Kerr modes with hopping on an infinite decorated chain of three sites per cell

The a are boson annihilation operators, with no limit on the numbers n = a†a. H is the sum of h over all shifts of the site numbers by multiples of 3. Enclose the ground-state energy per cell, e₀, for
  (a) h = 4a₁†a₁ − 4a₂†a₂ − 4a₃†a₃ + a₁†²a₁² + a₂†²a₂² + a₃†²a₃² − (3a₃†a₁ + 12a₁² + 2a₃†a₂ + 2a₅†a₃ + 2a₆†a₃ + h.c.)
  (b) h = −8a₁†a₁ − 8a₃†a₃ + 3a₁†²a₁² + a₂†²a₂² + 3a₃†²a₃² − (a₃†a₁ + 2a₁² + a₃†a₂ + 3a₅†a₃ + 4a₆†a₃ + 2a₃² + h.c.)
  (c) h = 2a₁†a₁ − 2a₂†a₂ − 2a₃†a₃ + a₁†²a₁² + 3a₂†²a₂² + a₃†²a₃² − (2a₃†a₁ + 6a₁² + 6a₃†a₂ + 6a₅†a₃ + 6a₆†a₃ + h.c.)
  (d) h = −8a₂†a₂ + 3a₁†²a₁² + a₂†²a₂² + a₃†²a₃² − (6a₃†a₁ + 6a₁² + 6a₃†a₂ + 6a₂² + 3a₅†a₃ + 3a₆†a₃ + h.c.)

(a) With |A|² = A†A, put each term that changes the n's into a square:
  (1/4)|4a₁ − 3a₃|² = 4a₁†a₁ + (9/4)a₃†a₃ − (3a₃†a₁ + h.c.)
  2|a₂ − a₃|² = 2a₂†a₂ + 2a₃†a₃ − (2a₃†a₂ + h.c.)
  2|a₃ − a₅|² = 2a₃†a₃ + 2a₅†a₅ − (2a₅†a₃ + h.c.)
  2|a₃ − a₆|² = 2a₃†a₃ + 2a₆†a₆ − (2a₆†a₃ + h.c.)
  |−12 + a₁²|² = 144 + a₁†²a₁² − (12a₁² + h.c.)
Since a†²a² = n(n − 1), what is left, up to shifts, is −144 and a function of each whole number n:
  nothing on site 1
  n₂(n₂ − 1) − 8n₂ ≥ −20, at n₂ = 4
  n₃(n₃ − 1) − (57/4)n₃ ≥ −58, at n₃ = 8
The squares are nonnegative, so adding all this gives e₀ ≥ −222.

For an upper bound, take coherent states with α = (3.4, 2.2, 2.8) in every cell, which replace each a and a† by its α. Then ⟨h⟩ = 4·11.56 − 4·4.84 − 4·7.84 + 133.6336 + 23.4256 + 61.4656 − 6·9.52 − 24·11.56 − 4·6.16 − 4·6.16 − 4·7.84 = −201.1552.

Hence −222 ≤ e₀ ≤ −201.1552, a gap of 10% of the trial energy's depth below the vacuum (at 0).

(b) Take
  (1/12)|4a₁ − 3a₃|² = (4/3)a₁†a₁ + (3/4)a₃†a₃ − (a₃†a₁ + h.c.)
  |a₂ − a₃|² = a₂†a₂ + a₃†a₃ − (a₃†a₂ + h.c.)
  (1/4)|3a₃ − 4a₅|² = (9/4)a₃†a₃ + 4a₅†a₅ − (3a₅†a₃ + h.c.)
  4|a₃ − a₆|² = 4a₃†a₃ + 4a₆†a₆ − (4a₆†a₃ + h.c.)
  (1/5)|−5 + 2a₁²|² = 5 + (4/5)a₁†²a₁² − (2a₁² + h.c.)
  (1/2)|−4 + a₃²|² = 8 + (1/2)a₃†²a₃² − (2a₃² + h.c.)
What is left, up to shifts, is −13 and
  (11/5)n₁(n₁ − 1) − (28/3)n₁ ≥ −74/5, at n₁ = 3
  n₂(n₂ − 1) − 5n₂ ≥ −9, at n₂ = 3
  (5/2)n₃(n₃ − 1) − 20n₃ ≥ −50, at n₃ = 4
So e₀ ≥ −434/5 = −86.8.

For an upper bound, take coherent states with α = (1.5, 1.5, 2) in every cell. Then ⟨h⟩ = −8·2.25 − 8·4 + 3·5.0625 + 5.0625 + 3·16 − 2·3 − 4·2.25 − 2·3 − 6·3 − 8·4 − 4·4 = −68.75.

Hence −86.8 ≤ e₀ ≤ −68.75, a gap of 26% of the trial energy's depth below the vacuum (at 0).

(c) Take
  2|a₁ − a₃|² = 2a₁†a₁ + 2a₃†a₃ − (2a₃†a₁ + h.c.)
  3|2a₂ − a₃|² = 12a₂†a₂ + 3a₃†a₃ − (6a₃†a₂ + h.c.)
  (2/5)|3a₃ − 5a₅|² = (18/5)a₃†a₃ + 10a₅†a₅ − (6a₅†a₃ + h.c.)
  6|a₃ − a₆|² = 6a₃†a₃ + 6a₆†a₆ − (6a₆†a₃ + h.c.)
  |−6 + a₁²|² = 36 + a₁†²a₁² − (6a₁² + h.c.)
What is left, up to shifts, is −36 and
  nothing on site 1
  3n₂(n₂ − 1) − 24n₂ ≥ −60, at n₂ = 4
  n₃(n₃ − 1) − (113/5)n₃ ≥ −696/5, at n₃ = 12
So e₀ ≥ −1176/5 = −235.2.

For an upper bound, take coherent states with α = (2.5, 2, 3.5) in every cell. Then ⟨h⟩ = 2·6.25 − 2·4 − 2·12.25 + 39.0625 + 3·16 + 150.0625 − 4·8.75 − 12·6.25 − 12·7 − 12·7 − 12·12.25 = −207.875.

Hence −235.2 ≤ e₀ ≤ −207.875, a gap of 13% of the trial energy's depth below the vacuum (at 0).

(d) Take
  |3a₁ − 2a₃|² = 9a₁†a₁ + 4a₃†a₃ − (6a₃†a₁ + h.c.)
  (3/10)|4a₂ − 5a₃|² = (24/5)a₂†a₂ + (15/2)a₃†a₃ − (6a₃†a₂ + h.c.)
  (1/4)|4a₃ − 3a₅|² = 4a₃†a₃ + (9/4)a₅†a₅ − (3a₅†a₃ + h.c.)
  3|a₃ − a₆|² = 3a₃†a₃ + 3a₆†a₆ − (3a₆†a₃ + h.c.)
  (3/2)|−4 + a₁²|² = 24 + (3/2)a₁†²a₁² − (6a₁² + h.c.)
  (1/2)|−12 + a₂²|² = 72 + (1/2)a₂†²a₂² − (6a₂² + h.c.)
What is left, up to shifts, is −96 and
  (3/2)n₁(n₁ − 1) − 9n₁ ≥ −18, at n₁ = 3
  (1/2)n₂(n₂ − 1) − (301/20)n₂ ≥ −604/5, at n₂ = 16
  n₃(n₃ − 1) − (43/2)n₃ ≥ −253/2, at n₃ = 11
So e₀ ≥ −3613/10 = −361.3.

For an upper bound, take coherent states with α = (2, 3.5, 3) in every cell. Then ⟨h⟩ = −8·12.25 + 3·16 + 150.0625 + 81 − 12·6 − 12·4 − 12·10.5 − 12·12.25 − 6·10.5 − 6·9 = −328.9375.

Hence −361.3 ≤ e₀ ≤ −328.9375, a gap of 9.8% of the trial energy's depth below the vacuum (at 0).